The dipole moment μ_z of guanidine from energy bounds alone

Guanidine, CH₅N₃, has the SMILES NC(N)=N, whose order numbers its heavy atoms. It is held planar, with these (y, z) in Å: N1 (0.84, 0.81), C2 (−0.30, 0.03), N3 (−0.04, −1.32), N4 (−1.52, 0.44), H on N1 (1.77, 0.43), H on N1 (0.76, 1.82), H on N3 (0.88, −1.72), H on N3 (−0.84, −1.94), H on N4 (−1.56, 1.46). Ĥ is the Coulomb Hamiltonian of 8 electrons (24 more are frozen) in 8 orbitals: 1a″² 2a″² 13a′² 3a″² of Hartree–Fock (RHF) in cc-pVDZ, and the span of their 4 most occupied MP2 natural virtuals. Its rounded integrals define a finite-basis problem, not the continuum one. Energies are in mEh, with totals counted from E(RHF) = −204.139 Eh. The Fock levels are 1a″ −556 (35% on C2), 2a″ −409 (52% on N1), 13a′ −404 (85% on N4), 3a″ −332 (62% on N4), 4a″ 394 (56% on C2), 14a′ 926, 5a″ 1033 and 6a″ 1079. Percentages are uncertified weights of orbitals on atoms and, below, of vectors in excitations i → a of the RHF determinant (only the largest are listed).

ψ is the lowest of 924 ¹A′ states (in Cs), and A is the dipole moment μ_z, Σqz over all charges q, about the centre of nuclear charge (in D). Operators are projected on these states. Enclose ⟨A⟩ in ψ from the concavity of the lowest energy of Ĥ + λA, using a sharp floor under the second level and these trial states, found anew at each λ in fixed orbitals: configuration interaction truncated by excitation rank. Bounds are rounded outwards. Widths are taken from the printed bounds; other table entries, intermediate steps and diagnostics use unrounded values.

As exceptions, the worked example's bounds on ⟨A⟩, its δ, each λ* and ratios quoted in the text come from the printed numbers. The Ritz bound U is rounded up, and Temple's L down.

Shell by shell, RHF gives 2.307 (frozen electrons) + 2×0.168 (1a″) + 2×0.990 (2a″) − 2×1.641 (13a′) − 2×0.692 (3a″) ≈ −0.04. A's spectrum lies between A₋ = −20.6 and A₊ = 19.4. With ψ as a trial state, the lowest ¹A′ level of Ĥ + λA obeys E₀(λ) ≤ E₀(0) + λ⟨A⟩. So ⟨A⟩ is enclosed by a Ritz bound U ≥ E₀(0) and Temple's L = E − σ²/(β − E) ≤ E₀(±λ), where E and σ are a trial state's mean energy and spread. β is the second level (at λ = 0, 89% 3a″ → 4a″) rounded down, and is proved by an untimed Cholesky factorization after lifting the lowest state. λ is in mEh per D.

CISDT (299 functions) has U = −59.77. At λ = 20, L = −66.871 − 65.808²/(358 + 66.871) ≈ −77.07, so ⟨A⟩ ≥ (−77.07 + 59.77)/20 ≈ −0.9. At λ = −20, L = −65.220 − 66.455²/(383 + 65.220) ≈ −75.08, so ⟨A⟩ ≤ (−59.77 + 75.08)/20 ≈ 0.8.
λ | E | σ | β | L | ⟨A⟩
−100 | −185.76 | 72.4 | 87 | −205.00 | ≤ 1.5
−50 | −91.21 | 67.2 | 297 | −102.85 | ≤ 0.9
−20 | −65.22 | 66.5 | 383 | −75.08 | ≤ 0.8
−10 | −61.18 | 66.3 | 401 | −70.69 | ≤ 1.1
−5 | −60.12 | 66.2 | 407 | −69.51 | ≤ 2.0
0 | −59.77 | 66.1 | 409 | −69.11 | –
5 | −60.19 | 66.1 | 404 | −69.60 | ≥ −2.0
10 | −61.45 | 66.0 | 394 | −71.01 | ≥ −1.2
20 | −66.87 | 65.8 | 358 | −77.07 | ≥ −0.9
50 | −116.22 | 64.5 | 236 | −128.05 | ≥ −1.4
100 | −357.33 | 59.0 | 30 | −366.32 | ≥ −3.1

Summed over excited states, the uncertified curvature −E₀″(0) is χ = 2×1.38²/470 (89% 3a″ → 4a″) + 2×2.33²/525 (89% 2a″ → 4a″) + … ≈ 0.0306. If the uncertainty δ = U − L(0) = 9.34 and χ stayed constant, ±λ would give a width of 2δ/λ + χλ, which is least, 1.5, at λ* = √(18.68/0.0306) ≈ 25. Of the actual 1.7, rounding aside, about 53% comes from the errors of L, 39% from curvature and the rest from the error of U.

For each trial space, trying round λ in a range set by λ*, the excitation gap and A's spread, and with the width in units of 0.0397, the distance from RHF's −0.0430 to the uncertified true −0.0033:
trial | dimension | ms each | δ | λ* | best λ tried | lower | upper | width
RHF | 1 | <0.1 | 260 | 130 | ±50 | −11 | 9 | 500
CISD | 87 | 0.7 | 11 | 27 | ±20 | −1.1 | 1.0 | 53
CISDT | 299 | 5 | 9.3 | 25 | ±20 | −0.9 | 0.8 | 43
CISDTQ | 625 | 27 | 0.13 | 2.9 | ±2 | −0.10 | 0.10 | 5.0
CISDTQ5 | 837 | 63 | 0.089 | 2.4 | ±2 | −0.08 | 0.08 | 4.0
CISDTQ56 | 913 | 78 | 0.00036 | 0.15 | ±0.2 | −0.0082 | 0.0016 | 0.25

From CISDT to CISDTQ56, δ shrinks 26000-fold and the width 170-fold. The RHF value, −0.04297, is first excluded by CISDTQ56, and that proves that correlation in this space raises ⟨A⟩ by 0.0347 to 0.0446 D. The sign of ⟨A⟩ is left open. Of the uncertified shift, 0.0397, changes of occupation (chiefly 2a″ −0.012, 13a′ −0.016, 3a″ −0.037, 4a″ +0.045 and 14a′ +0.015) supply −0.0035. The other 0.0432 is off-diagonal, A_pq times the density matrix, with its largest terms from 1a″–3a″ (2×1.36×0.00895 ≈ 0.024), 3a″–4a″ (2×1.10×0.0104 ≈ 0.023) and 4a″–6a″ (2×1.23×(−0.00528) ≈ −0.013).

Varying C2–N3 (moving its two sides rigidly), with new orbitals, CISDTQ56 gives:
C2–N3 | RHF value | β − U | δ | λ | lower | upper
1.37 Å | −0.043 | 470 | 0.00036 | ±0.2 | −0.0082 | 0.0016
1.50 Å | 0.47 | 468 | 0.00041 | ±0.2 | 0.5187 | 0.5285
1.60 Å | 0.844 | 465 | 0.00044 | ±0.2 | 0.8989 | 0.9085

So ⟨A⟩ rises at each step from 1.37 Å to 1.60 Å.